Positive operators on three qubits: is AB + BA ≥ 0?

X, Y, Z are Pauli matrices, and a string is a product of them. Show that A and B are nonnegative, and decide whether AB + BA ≥ 0, as it would be for numbers.
  (a) A = 5 − X₁ + 3Z₁ − X₂; B = 4 + 2Z₁Z₂ + 3Y₁Y₃
  (b) A = 9 + 3X₁ + 3Z₁ + 3X₂; B = 6 + 4Z₁Z₂ + Y₁Y₃
  (c) A = 5 + X₁ + 2Z₁ + X₂; B = 5 + 2Z₁Z₂ + 4Y₁Y₃
  (d) A = 9 + 3X₁ − Z₁ + 4X₂; B = 5 − 4Z₁Z₂ − 3Y₁Y₃

Bounds are rounded outwards (lower ones down, upper ones up).

(a) A sum Σ aP of mutually anticommuting strings squares to Σ a², so it is at least −√(Σ a²). Splitting the terms into such groups,
  −X₁ + 3Z₁ ≥ −√(1 + 9) = −√10
  −X₂ ≥ −1
and A ≥ 4 − √10 ≥ 0.83. Likewise
  2Z₁Z₂ + 3Y₁Y₃ ≥ −√(4 + 9) = −√13
and B ≥ 4 − √13 ≥ 0.39. If A and B commuted, that would settle it. But AB − BA = 4iY₁Z₂ − 6iZ₁Y₃ − 18iX₁Y₃ + 4iZ₁Y₂.

Anticommuting pairs drop out of the symmetric product: AB + BA = 40 − 8X₁ + 12Z₂ + 24Z₁ − 6Y₁X₂Y₃ − 8X₂ + 20Z₁Z₂ + 30Y₁Y₃. The question is whether M = AB + BA = 40 + 2H is nonnegative, where H = −4X₁ + 6Z₂ + 12Z₁ − 3Y₁X₂Y₃ − 4X₂ + 10Z₁Z₂ + 15Y₁Y₃.

Take the state (unnormalized, with Z = 1 on ↑):
  2|↑↑↑⟩ − |↑↑↓⟩ + 5|↑↓↑⟩ − |↑↓↓⟩ + 5|↓↑↑⟩ + 5|↓↑↓⟩ + 3|↓↓↑⟩ + 6|↓↓↓⟩ on sites 1, 2 and 3, with ⟨X₁⟩ = 2/9, ⟨Z₁⟩ = −32/63, ⟨X₂⟩ = 8/9, ⟨Z₂⟩ = −8/63, ⟨Y₁Y₃⟩ = −16/21, ⟨Z₁Z₂⟩ = −13/63, ⟨Y₁X₂Y₃⟩ = −5/7
This gives ⟨H⟩ = −4·(2/9) + 6·(−8/63) + 12·(−32/63) − 3·(−5/7) − 4·(8/9) + 10·(−13/63) + 15·(−16/21) = −1427/63 ≤ −22.6507. Then ⟨M⟩ = 40 + 2·(−1427/63) = −334/63 ≤ −5.3015, so the inequality is false. M's least eigenvalue (uncertified) is about −5.388.

(b) Grouping the terms,
  3X₁ + 3Z₁ ≥ −√(9 + 9) = −3√2
  3X₂ ≥ −3
and A ≥ 6 − 3√2 ≥ 1.75. Likewise
  4Z₁Z₂ + Y₁Y₃ ≥ −√(16 + 1) = −√17
and B ≥ 6 − √17 ≥ 1.87. But AB − BA = −24iY₁Z₂ + 6iZ₁Y₃ − 6iX₁Y₃ − 24iZ₁Y₂.

Now AB + BA = 108 + 36X₁ + 24Z₂ + 36Z₁ + 6Y₁X₂Y₃ + 36X₂ + 72Z₁Z₂ + 18Y₁Y₃. The question is whether M = AB + BA = 108 + 6H is nonnegative, where H = 6X₁ + 4Z₂ + 6Z₁ + Y₁X₂Y₃ + 6X₂ + 12Z₁Z₂ + 3Y₁Y₃.

Take the state:
  2|↑↑↑⟩ − |↑↑↓⟩ − 4|↑↓↑⟩ + 3|↑↓↓⟩ − 7|↓↑↑⟩ + 6|↓↑↓⟩ + 3|↓↓↑⟩ − 3|↓↓↓⟩ on sites 1, 2 and 3, with ⟨X₁⟩ = −82/133, ⟨Z₁⟩ = −73/133, ⟨X₂⟩ = −100/133, ⟨Z₂⟩ = 47/133, ⟨Y₁Y₃⟩ = −16/133, ⟨Z₁Z₂⟩ = −87/133, ⟨Y₁X₂Y₃⟩ = 12/133
This gives ⟨H⟩ = 6·(−82/133) + 4·(47/133) + 6·(−73/133) + 12/133 + 6·(−100/133) + 12·(−87/133) + 3·(−16/133) = −346/19 ≤ −18.2105. Then ⟨M⟩ = 108 + 6·(−346/19) = −24/19 ≤ −1.2631, so the inequality is false. M's least eigenvalue is about −1.358.

(c) Grouping the terms,
  X₁ + 2Z₁ ≥ −√(1 + 4) = −√5
  X₂ ≥ −1
and A ≥ 4 − √5 ≥ 1.76. Likewise
  2Z₁Z₂ + 4Y₁Y₃ ≥ −√(4 + 16) = −2√5
and B ≥ 5 − 2√5 ≥ 0.52. But AB − BA = −4iY₁Z₂ + 8iZ₁Y₃ − 16iX₁Y₃ − 4iZ₁Y₂.

Now AB + BA = 50 + 10X₁ + 8Z₂ + 20Z₁ + 8Y₁X₂Y₃ + 10X₂ + 20Z₁Z₂ + 40Y₁Y₃. The question is whether M = AB + BA = 50 + 2H is nonnegative, where H = 5X₁ + 4Z₂ + 10Z₁ + 4Y₁X₂Y₃ + 5X₂ + 10Z₁Z₂ + 20Y₁Y₃.

Take the state:
  3|↑↑↑⟩ − 4|↑↓↑⟩ + 2|↑↓↓⟩ − 2|↓↑↑⟩ + 7|↓↑↓⟩ − 5|↓↓↓⟩ on sites 1, 2 and 3, with ⟨X₁⟩ = −32/107, ⟨Z₁⟩ = −49/107, ⟨X₂⟩ = −94/107, ⟨Z₂⟩ = 17/107, ⟨Y₁Y₃⟩ = −82/107, ⟨Z₁Z₂⟩ = −39/107, ⟨Y₁X₂Y₃⟩ = 78/107
This gives ⟨H⟩ = 5·(−32/107) + 4·(17/107) + 10·(−49/107) + 4·(78/107) + 5·(−94/107) + 10·(−39/107) + 20·(−82/107) = −2770/107 ≤ −25.8878. Then ⟨M⟩ = 50 + 2·(−2770/107) = −190/107 ≤ −1.7757, so the inequality is false. M's least eigenvalue is about −1.880.

(d) Grouping the terms,
  3X₁ − Z₁ ≥ −√(9 + 1) = −√10
  4X₂ ≥ −4
and A ≥ 5 − √10 ≥ 1.83. Likewise
  −4Z₁Z₂ − 3Y₁Y₃ ≥ −√(16 + 9) = −5
and B ≥ 0. But AB − BA = 24iY₁Z₂ − 18iZ₁Y₃ − 6iX₁Y₃ + 32iZ₁Y₂.

Now AB + BA = 90 + 30X₁ + 8Z₂ − 10Z₁ − 24Y₁X₂Y₃ + 40X₂ − 72Z₁Z₂ − 54Y₁Y₃. The question is whether M = AB + BA = 90 + 2H is nonnegative, where H = 15X₁ + 4Z₂ − 5Z₁ − 12Y₁X₂Y₃ + 20X₂ − 36Z₁Z₂ − 27Y₁Y₃.

Take the state:
  |↑↑↑⟩ − 7|↑↑↓⟩ + 2|↑↓↑⟩ + 3|↑↓↓⟩ − 2|↓↑↑⟩ + 2|↓↑↓⟩ − 7|↓↓↓⟩ on sites 1, 2 and 3, with ⟨X₁⟩ = −37/60, ⟨Z₁⟩ = 1/20, ⟨X₂⟩ = −11/20, ⟨Z₂⟩ = −1/30, ⟨Y₁Y₃⟩ = 13/30, ⟨Z₁Z₂⟩ = 13/20, ⟨Y₁X₂Y₃⟩ = −1/20
This gives ⟨H⟩ = 15·(−37/60) + 4·(−1/30) − 5·(1/20) − 12·(−1/20) + 20·(−11/20) − 36·(13/20) − 27·(13/30) = −827/15 ≤ −55.1333. Then ⟨M⟩ = 90 + 2·(−827/15) = −304/15 ≤ −20.2666, so the inequality is false. M's least eigenvalue is about −20.662.